The best order of 8 unequal line charges on a ring

8 classical particles move on a circle of radius 1: 4 of kind A (charge q = 1), 1 of kind B (charge q = 2), 2 of kind C (charge q = 3) and 1 of kind D (charge q = 9). A pair at chord distance r adds −qq′ ln r. Find the order in the ground state, and enclose its energy E₀.

Bounds, including the cost of other orders, are rounded outwards (lower ones down, upper ones up), and the closest rival's energy down and its slack up. Percentages come from the printed bounds.

Clusters first. Each pair is best off diametrically opposite, which gives AA 6 × (−0.6931), AB 4 × (−1.3863), AC 8 × (−2.0794), AD 4 × (−6.2383), BC 2 × (−4.1589), BD 1 × (−12.4766), CC 1 × (−6.2383), CD 2 × (−18.715). So E₀ ≥ −115.76. The sum of a triple's three such pair energies has the minimum (certified as below) AAA −1.648 (×4), AAB −2.807 (×6), AAC −4.038 (×12), AAD −11.878 (×6), ABC −6.301 (×8), ABD −17.882 (×4), ACC −8.697 (×4), ACD −24.071 (×8), BCC −11.631 (×1), BCD −30.016 (×2), CCD −36.343 (×1). Each pair lies in 6 triples, and dividing the total by 6 gives E₀ ≥ −100.08. The 70 clusters of 4, divided by 15, give −89.32. The 56 clusters of 5, divided by 20, give −81.17.

In a fixed cyclic order a pair's angle θ stays between 0 and 2π, and with r = 2 sin(θ/2) its energy has a second derivative of at least (1/4)qq′. Under shifts δ with Σqδ = 0, the pairs' Taylor terms ½ × (1/4)qq′(δ − δ′)² add up to (21/8)Σqδ², as Σq = 21. So trial angles with net torques G (per radian) bound their whole order by E ≥ E_trial − Σ (2/21)G²/q. Take AACACBAD at 0, 23.3, 60.3, 96.9, 133.5, 179.4, 211.2, 285.9 degrees. For each later particle, a row gives the distance, the pair energy and the torque on that particle, each calculated from the angles.
A₁ | 0.4039, 0.9066737, 2.42506 | 1.0045, −0.0135625, 2.58244 | 1.4968, −0.40329902, 0.44314 | 1.8376, −1.82535242, 0.64445 | 2, −1.38626695, 0.00524 | 1.9263, −0.65561411, −0.1396 | 1.205, −1.67849139, −5.96087
A₂ | 0.6346, 1.36423717, 4.48303 | 1.198, −0.1806929, 0.66836 | 1.6403, −1.48464432, 1.04641 | 1.9567, −1.34247515, 0.21164 | 1.9952, −0.6907689, −0.03452 | 1.5025, −3.66434281, −3.95335
C₃ | 0.628, 1.39571742, 4.53558 | 1.1924, −1.58408824, 6.05926 | 1.7241, −3.26838238, 1.76361 | 1.9359, −1.98165122, 0.38932 | 1.8437, −16.51829459, −5.67488
A₄ | 0.628, 1.39571742, 4.53558 | 1.3187, −0.55328011, 1.14028 | 1.6802, −0.51890516, 0.32285 | 1.9938, −6.21053778, −0.35416
C₅ | 0.7799, 1.49188075, 7.08474 | 1.2546, −0.68037231, 1.86229 | 1.9423, −17.92412957, 3.31592
B₆ | 0.5479, 1.20325768, 3.51053 | 1.6025, −8.48825403, 6.72062
A₇ | 1.2134, −1.74057521, 5.89641
particle | G | slack
A₁ | 0.00014 | 1.87×10⁻⁹
A₂ | 0.00349 | 1.16×10⁻⁶
C₃ | −0.00742 | 1.75×10⁻⁶
A₄ | 0.00253 | 6.10×10⁻⁷
C₅ | 0.02275 | 1.64×10⁻⁵
B₆ | −0.02564 | 3.13×10⁻⁵
A₇ | 0.01446 | 1.99×10⁻⁵
D₈ | −0.01031 | 1.12×10⁻⁶
The rows' pair energies sum to −5.05591269 − 5.99868691 − 21.95669901 − 5.88700563 − 17.11262113 − 7.28499635 − 1.74057521. The minimum for AACACBAD is therefore in [−65.036570, −65.036496].

trial for AACACBAD | lower | upper | gap/(Σ_pairs qq′)
equal spacing | −75 | −59 | 9.6%
equilibrium rounded to 5° | −65.17 | −64.98 | 0.11%
equilibrium rounded to 1° | −65.0428 | −65.0332 | 0.0057%
equilibrium rounded to 0.1° | −65.036570 | −65.036496 | 4.4×10⁻⁵%
Here Σ_pairs qq′ = 167. Measured from the final upper bound, the cluster bounds leave 30%, 21%, 15% and 9.7%.

The closest rival, AACBCAAD, taken at 0, 23.3, 60.4, 105.9, 151.3, 188.4, 211.7, 285.9, has the torques −0.0014, 0.0098, 0.0089, −0.0209, 0.0224, −0.0009, 0.0136, −0.0316, so it can't go below its energy less its slack, −65.03454 − 0.00008 = −65.03462. Certifying all 54 orders (up to rotation and reflection) at their equilibria, in interval arithmetic, took 0.1 s. The table has the lowest 14 and the highest two.
rank | order | spacings, each to the nearest degree | E, at least
1 | AACACBAD | 23, 37, 37, 37, 46, 32, 75, 74 | −65.036518
2 | AACBCAAD | 23, 37, 45, 45, 37, 23, 74, 74 | −65.03457
3 | AABCCAAD | 23, 30, 45, 53, 37, 23, 74, 74 | −65.0241
4 | AACCABAD | 23, 37, 53, 36, 30, 31, 74, 74 | −65.0235
5 | AAACCBAD | 23, 22, 36, 53, 46, 32, 75, 74 | −65.0116
6 | AABCACAD | 23, 30, 45, 37, 37, 39, 75, 74 | −65.0107
7 | ABACACAD | 31, 30, 36, 37, 37, 39, 75, 74 | −65.0089
8 | AACBACAD | 23, 37, 45, 29, 36, 39, 75, 74 | −65.0004
9 | AACABCAD | 23, 37, 36, 29, 45, 40, 75, 74 | −64.9977
10 | AAACBCAD | 23, 22, 36, 45, 46, 40, 75, 74 | −64.9936
11 | AACACABD | 23, 37, 37, 36, 37, 31, 85, 74 | −64.9900
12 | AACADABC | 21, 36, 39, 75, 75, 32, 46, 36 | −64.9846
13 | AABACCAD | 23, 29, 29, 36, 54, 40, 76, 74 | −64.9807
14 | AAACCABD | 23, 22, 36, 53, 37, 31, 85, 74 | −64.9663
53 | AAABACDC | 21, 20, 28, 29, 37, 95, 94, 36 | −64.650
54 | AAAABCDC | 21, 20, 20, 28, 46, 95, 94, 36 | −64.612
The first equilibrium's energy is at most −65.036517. So −65.036518 ≤ E₀ ≤ −65.036517, and the ground state is AACACBAD. Any inequivalent order costs at least 0.0019 more, about 0.0011% of Σ_pairs qq′.